Certifying the spin gap of a C₁₁H₁₁ cation with one pentagon in the extended Hubbard model

The neutral parent is C₁₁H₁₁, with the SMILES [CH2]C=CC(C=C)=C1C=CC=C1. Its 11 carbons, numbered in that order, have one π orbital each, and the 11 bonds are 1–2–3–4–5–6, 7–8–9–10–11, 4–7 and 7–11. The Hamiltonian is H = −t Σ hᵢⱼ + U Σ nᵢ↑nᵢ↓ + V Σ (nᵢ − 1)(nⱼ − 1), where hᵢⱼ = Σσ (c†ᵢσ cⱼσ + h.c.) hops along a bond. Here t = 1, U = 6 and V = 1.5 on the bonds, so energies are in units of t.

For 10 π electrons in this finite lattice model, E(S) is the lowest energy with total spin S. Which spin lies lowest, and by how much?

Bounds are rounded outwards (lower ones down, upper ones up). Gaps and ratios come from the rounded numbers.

The Hückel levels are −2.2582, −1.7347, −1.2715, −0.7822, −0.6180, −0.2832, 0.4634, 1.2092, 1.4984, 1.6180 and 2.1588, so 10 free electrons close a shell below a gap of 0.3348. Atom by atom, the frontier orbitals are (0, 0, 0, 0, 0, 0, 0, 0.60, 0.37, −0.37, −0.60) at −0.6180 and (0.52, 0.15, −0.48, −0.28, 0.09, 0.31, 0.31, 0.19, −0.26, −0.26, 0.19) at −0.2832. The table has the first four of the six possible spins.

S | multiplets | free electrons | E(S) ≤ (Lanczos vector)
0 | 60,984 | −13.33 | −6.9187
1 | 98,010 | −12.99 | −6.9351
2 | 45,375 | −11.75 | −6.3665
3 | 8,470 | −9.27 | −5.3174

The trial states suggest Δ = E(0) − E(1) ≈ 0.0164, but a positive lower bound on Δ needs a lower bound on E(0) above −6.9351. We minimize ⟨H⟩ over moments for which ⟨A†B⟩ is a positive semidefinite matrix, and verify the dual solution in interval arithmetic. The sector enters as ⟨A†Z⟩ = 0 for Z = Σnᵢ − 10 and the total Sᶻ − S and S⁺, which annihilate a multiplet's top state. Moments are averaged over the symmetry (8↔11, 9↔10). Rung 0 draws A and B from 1, cᵢσ, nᵢ, nᵢ↑nᵢ↓, cᵢ↑cᵢ↓ and the spins Sᵢ, and each later rung adds a family, all together with adjoints, spin-rotated images and i ↔ j.

rung | added | moments | seconds | E(0) ≥ | E(1) ≥ | Δ ≥ | Δ ≤
0 | – | 289 and 528 | 0.9 | −14.2302 | −14.0690 | −7.2951 | 7.1503
1 | nᵢ↓cᵢ↑ on the 11 atoms | 404 and 758 | 1.4 | −10.4197 | −10.2065 | −3.4846 | 3.2878
2 | c†ᵢσ cⱼσ′ and cᵢσ cⱼσ′ on the 11 bonds | 862 and 1960 | 11 | −8.8298 | −8.4896 | −1.8947 | 1.5709
3 | Sᶻᵢcⱼ↑ + S⁻ᵢcⱼ↓ on the 11 bonds | 1224 and 2684 | 19 | −8.3373 | −8.1428 | −1.4022 | 1.2241
4 | nᵢcⱼ↑ on the 11 bonds | 1799 and 3853 | 45 | −8.0805 | −7.8238 | −1.1454 | 0.9051

No rung proves Δ > 0: the last leaves 1.1618 between the bounds on E(0), which is 71 times the expected gap. The differences of each rung's two lower bounds, −0.2132, −0.3402, −0.1945 and −0.2567 from rung 1 on, are only estimates, and rungs 1, 2, 3 and 4 have the sign opposite to the trial states'.

Fixing Sᶻ = 0 alone could never prove this order, since the triplet has such a component too. At rung 2 the bound with no condition on the spin is −8.8340, against −8.8298 for S = 0.

Some uncertified moments at rung 4, beside the symmetry-averaged trial states', are:

moment | S = 0, optimum | S = 0, trial | S = 1, optimum | S = 1, trial
⟨Sᶻ₁⟩ | 0.000 | 0.000 | 0.220 | 0.235
⟨Sᶻ₂⟩ | 0.000 | 0.000 | −0.030 | −0.104
⟨Sᶻ₃⟩ | 0.000 | 0.000 | 0.126 | 0.206
⟨Sᶻ₄⟩ | 0.000 | 0.000 | 0.048 | −0.033
⟨Sᶻ₅⟩ | 0.000 | 0.000 | −0.002 | 0.013
⟨Sᶻ₆⟩ | 0.000 | 0.000 | 0.153 | −0.012
⟨Sᶻ₇⟩ | 0.000 | 0.000 | 0.063 | 0.009
⟨Sᶻ₈⟩ | 0.000 | 0.000 | 0.128 | 0.268
⟨h₁₂⟩ | 1.104 | 1.191 | 1.007 | 1.103
⟨h₂₃⟩ | 0.996 | 0.889 | 1.023 | 0.887
⟨h₃₄⟩ | 0.952 | 1.027 | 0.888 | 0.910
⟨h₄₅⟩ | 0.863 | 0.662 | 0.918 | 0.684
⟨h₄₇⟩ | 0.816 | 0.997 | 0.813 | 0.965
⟨h₅₆⟩ | 1.173 | 1.287 | 1.080 | 1.272
⟨h₇₈⟩ | 0.856 | 0.659 | 0.858 | 0.838
⟨h₈₉⟩ | 0.976 | 1.159 | 0.931 | 0.747
electrons per orbital at −1.2715 | 1.681 | 1.702 | 1.677 | 1.702
electrons per orbital at −0.7822 | 1.437 | 1.396 | 1.368 | 1.635
electrons per orbital at −0.6180 | 1.252 | 1.520 | 1.200 | 1.007
electrons per orbital at −0.2832 | 1.013 | 0.655 | 0.999 | 0.944

For other values of V the first rungs give these lower bounds on Δ.

V | E(1) ≤ | E(0) ≤ | difference | rung 1 | rung 2
0 | −5.926 | −5.906 | 0.020 | −1.660 | −1.509
0.75 | −6.361 | −6.342 | 0.019 | −2.501 | −1.707
3 | −9.130 | −9.091 | 0.039 | −6.080 | −2.185
6 | −27.492 | −28.219 | −0.727 | −8.473 | −4.277